An angle-dependent inverse-square term in two dimensions

(a) In polar coordinates in two dimensions, let K = −∇² − 4/r + V(θ)/r² with V = 2 − cos 2θ − (1/2) cos 3θ (ħ²/2m = 1). Decide whether K is bounded below, and if so enclose its lowest energy E₀.
(b) As in (a), with V = 2 − cos 2θ − cos 3θ.

Bounds are rounded outwards (lower ones down, upper ones up). Gaps and percentages come from the rounded numbers as printed.

(a) Let Λ be the lowest level of the angular operator H = −d²/dθ² + V. The radial problem has Λ/r², so by Hardy's inequality K is bounded below if Λ > 0, and not if Λ < 0. The ground state of H has no node, so work among states even in θ. With c = cos θ ∈ [−1, 1], V = −2c³ − 2c² + 3c/2 + 3.

For real W(θ), integrating ‖ψ′ + Wψ‖² by parts gives H = A†A + U, with A = d/dθ + W and U = V + W′ − W². As A†A ≥ 0, Λ ≥ inf U, and a number lies under U if the difference can be written with no negative term. With W = (bc² + ac) sin θ, U = b²c⁶ + 2abc⁵ + (a² − b²)c⁴ + (−2ab + 3b − 2)c³ + (−a² + 2a − 2)c² + (3/2 − 2b)c + 3 − a, and inf U is largest near a = 0.870 and b = 0.459. For W = (c²/2 + 11c/12) sin θ,
  W′ = 3c³/2 + 11c²/6 − c − 11/12 and W² = −c⁶/4 − 11c⁵/12 − 85c⁴/144 + 11c³/12 + 121c²/144
  U = c⁶/4 + 11c⁵/12 + 85c⁴/144 − 17c³/12 − 145c²/144 + c/2 + 25/12
  U − 17/10 = (c + 2/3)²[(1/4)(c² + 7c/6 − 5/3)² + (7/36)(c − 11/14)² + 389/65408] + (6845/756864)(c − 266/185)² ≥ 0
so Λ ≥ 17/10 = 1.7.

Take ψ = 1 + c²/2, so that ψ′ = −c sin θ. Averaging over the normalized measure, ⟨cⁿ⁺²⟩/⟨cⁿ⟩ = (n + 1)/(n + 2) and odd moments vanish, so ⟨c²⟩ = 1/2, ⟨c⁴⟩ = 3/8 and ⟨c⁶⟩ = 5/16. Then
  norm = ⟨c⁴/4 + c² + 1⟩ = 3/32 + 1/2 + 1 = 51/32
  kinetic = ⟨−c⁴ + c²⟩ = −3/8 + 1/2 = 1/8
  potential = ⟨−c⁷/2 − c⁶/2 − 13c⁵/8 − 5c⁴/4 − c³/2 + c² + 3c/2 + 3⟩ = −5/32 − 15/32 + 1/2 + 3 = 23/8
and Λ ≤ (1/8 + 23/8)/(51/32) = 32/17 < 1.883.

So K is bounded below. Its Friedrichs extension has E₀ = −16/(1 + 2√Λ)², which increases with Λ: E₀ ≥ −16/(1 + 2√(17/10))² > −1.230 and E₀ ≤ −16/(1 + 2√(32/17))² < −1.141.

So −1.230 ≤ E₀ ≤ −1.141, a gap of 7.7% of the binding energy. Numerically (uncertified) E₀ ≈ −1.1523. On the same scale the lower bound misses it by 6.7%, and the upper by 0.98%.

(b) With c = cos θ ∈ [−1, 1], V = −4c³ − 2c² + 3c + 3.

With W = (bc² + ac) sin θ, U = b²c⁶ + 2abc⁵ + (a² − b²)c⁴ + (−2ab + 3b − 4)c³ + (−a² + 2a − 2)c² + (3 − 2b)c + 3 − a, and inf U is largest near a = 0.818 and b = 0.931. For W = (9c²/10 + 4c/5) sin θ,
  W′ = 27c³/10 + 8c²/5 − 9c/5 − 4/5 and W² = −81c⁶/100 − 36c⁵/25 + 17c⁴/100 + 36c³/25 + 16c²/25
  U = 81c⁶/100 + 36c⁵/25 − 17c⁴/100 − 137c³/50 − 26c²/25 + 6c/5 + 11/5
  U − 39/25 = (c + 2/3)²[(81/100)(c² + 2c/9 − 1)² + (1 − c)(187/300 − 57c/100) + 7/8550] + (196/4275)(c − 5/21)² ≥ 0
so Λ ≥ 39/25 = 1.56.

Take ψ = 1 + c/2 + c², so that ψ′ = (−2c − 1/2) sin θ. Averaging over the normalized measure, ⟨cⁿ⁺²⟩/⟨cⁿ⟩ = (n + 1)/(n + 2) and odd moments vanish, so ⟨c²⟩ = 1/2, ⟨c⁴⟩ = 3/8 and ⟨c⁶⟩ = 5/16. Then
  norm = ⟨c⁴ + c³ + 9c²/4 + c + 1⟩ = 3/8 + 9/8 + 1 = 5/2
  kinetic = ⟨−4c⁴ − 2c³ + 15c²/4 + 2c + 1/4⟩ = −3/2 + 15/8 + 1/4 = 5/8
  potential = ⟨−4c⁷ − 6c⁶ − 8c⁵ − 5c⁴/2 + 15c³/4 + 31c²/4 + 6c + 3⟩ = −15/8 − 15/16 + 31/8 + 3 = 65/16
and Λ ≤ (5/8 + 65/16)/(5/2) = 15/8 = 1.875.

So K is bounded below. Its Friedrichs extension has E₀ = −16/(1 + 2√Λ)², which increases with Λ: E₀ ≥ −16/(1 + 2√(39/25))² > −1.308 and E₀ ≤ −16/(1 + 2√(15/8))² = −16/(1 + √30/2)² < −1.144.

So −1.308 ≤ E₀ ≤ −1.144, a gap of 14% of the binding energy. Numerically (uncertified) E₀ ≈ −1.1799. On the same scale the lower bound misses it by 11%, and the upper by 3.0%.